Ground-state energy of soft matter on a line with the contact repulsion max(0, 1 − r/2.3)^(3/2)

Identical classical particles lie on a line at mean density 1, with the pair energy v(r) = max(0, 1 − r/2.3)^(3/2). They may coincide. Bound e₀, the infimum of the energy per particle e over all periodic configurations, with any cell and any number of particles in it.

Bounds are rounded outwards (lower ones down, upper ones up) after allowing for numerical error, which can move even a round value. Unless stated otherwise, gaps come from the printed bounds, and shares of the gap are rounded so that they add up.

Poisson summation gives, for any smooth and rapidly falling radial h,
e = [ĥ(0) − h(0)]/2 + ½ Σ n (v − h)(r) + ½ Σ m ĥ(k),
where n is the mean number of partners at distance r, m ≥ 0 is the Bragg intensity at |k| > 0 (1 for each reciprocal vector of a lattice), and transforms use exp(−2πik·x). The first term is Cohn and Kumar's bound if h ≤ v and ĥ ≥ 0. Numerically v̂(0) = 1.840, and v̂ stays above −10⁻⁵ up to k = 4.

The best trial crystal from a wider scan, and four of its rivals, with each pair on a site costing v(0) = 1. Both v and e use the unrounded r, and e covers all shells, with the tail bounded.
crystal | per site | first three r (n) on other sites | v(r) | e, at most
evenly spaced | 1 | 1 (2), 2 (2), 3 (2) | 0.425, 0.0471, 0 | 0.47205
evenly spaced | 2 | 2 (4), 4 (4), 6 (4) | 0.0471, 0, 0 | 0.595
evenly spaced | 3 | 3 (6), 6 (6), 9 (6) | 0, 0, 0 | 1.001
evenly spaced | 4 | 4 (8), 8 (8), 12 (8) | 0, 0, 0 | 1.51
evenly spaced | 5 | 5 (10), 10 (10), 15 (10) | 0, 0, 0 | 2.01
Here v is convex, so Jensen's inequality for the j-th neighbours, whose mean distance is j, already proves even spacing optimal. What follows shows how well the Fourier method recovers that.

A certificate of degree 3. With x = 0.5πr² and y = πk²/0.5, the transform takes x, x², x³ times e⁻ˣ to 0.5 − y, 0.75 − 3y + y², 1.875 − 11.25y + 7.5y² − y³ times 0.5^(−1/2) e⁻ʸ. So
h = (0.883 + 0.125x + 0.48x² − 0.0617x³) e⁻ˣ has
ĥ = 0.5^(−1/2) (1.1898125 − 0.870875y + 0.01725y² + 0.0617y³) e⁻ʸ.
Interval arithmetic proves h ≤ v and ĥ ≥ 0. It's nearly tight at r = 0.92 (v = 0.4648, h = 0.4638), r = 2.3 (v = 0, h = −8.270×10⁻⁵) and k = 0.57 (ĥ = 0.0016). With ĥ(0) = 1.6826 it gives e₀ ≥ 0.399.

Higher degrees, verified in the same way, with the best of five widths. Gaps are relative to the correlation energy, 0.4480, by which the upper bound undercuts the 0.92 of uncorrelated particles. The shells (uncertified) are the first with a weight over 0.001 in the relaxed optimum, the cheapest n, m ≥ 0 that obey Poisson's formula to that degree. No configuration need have them.
degree | x/πr² | r (n) | k (m) | lower bound | gap | seconds (for that width)
3 | 0.5 | 0.917 (1.72), 2.3 (11.9) | 0.572 (0.27) | 0.4013 | 16% | 0.04
7 | 0.5 | 0.925 (1.42), 1.366 (1.02), 2.227 (2.11) | 0.921 (1.37), 1.396 (1.52) | 0.46440 | 1.7% | 0.05
15 | 0.5 | 0.908 (1.29), 1.318 (1.02), 1.631 (0.17) | 0.906 (1.28), 1.32 (1.1) | 0.46596 | 1.4% | 0.1
27 | 0.8 | 0.868 (0.38), 0.916 (0.86), 1.31 (0.69) | 0.899 (1.27), 1.339 (0.91) | 0.46610 | 1.3% | 0.2
41 | 2 | 0.727 (0.0052), 0.89 (1.1), 0.946 (0.13) | 0.899 (1.26), 1.333 (0.2) | 0.46610 | 1.3% | 0.5
So 0.46610 ≤ e₀ ≤ 0.47205.

The gap, from unrounded values, shell by shell in the best trial state:
shell | n or m | share of gap
r = 1 | 2 | under 0.1%
r = 2 | 2 | 0.2%
r = 3 | 2 | 7.9%
k = 1 | 2 | 58.9%
k = 2 | 2 | 31.2%
k = 3 | 2 | 1.3%
Farther shells supply 0.5%.

The last h also proves e₀ ≥ 0.88438ρ − 0.41828 at every density ρ.

The relaxed optimum ignores that particles are indivisible. Its shells, unrounded, give the count X in a random interval of length 1.3 the variance 0.11, but an integer with that mean has at least 0.21. Averaging (X − 1)(X − 2) ≥ 0 gives Yamada's condition Σ n γ(r) ≥ 0.6, where γ is the overlap of two such windows, which ends at r = 1.3. So h + λγ ≤ v adds 0.3λ to the bound. With λ ≈ 0.13 and a new h of degree 41, 0.46898 ≤ e₀ ≤ 0.47205, which closes 48% of the gap. The first shells move to r (n) = 0.778 (0.49), 0.846 (0.1), 0.949 (0.37), 1.097 (0.84).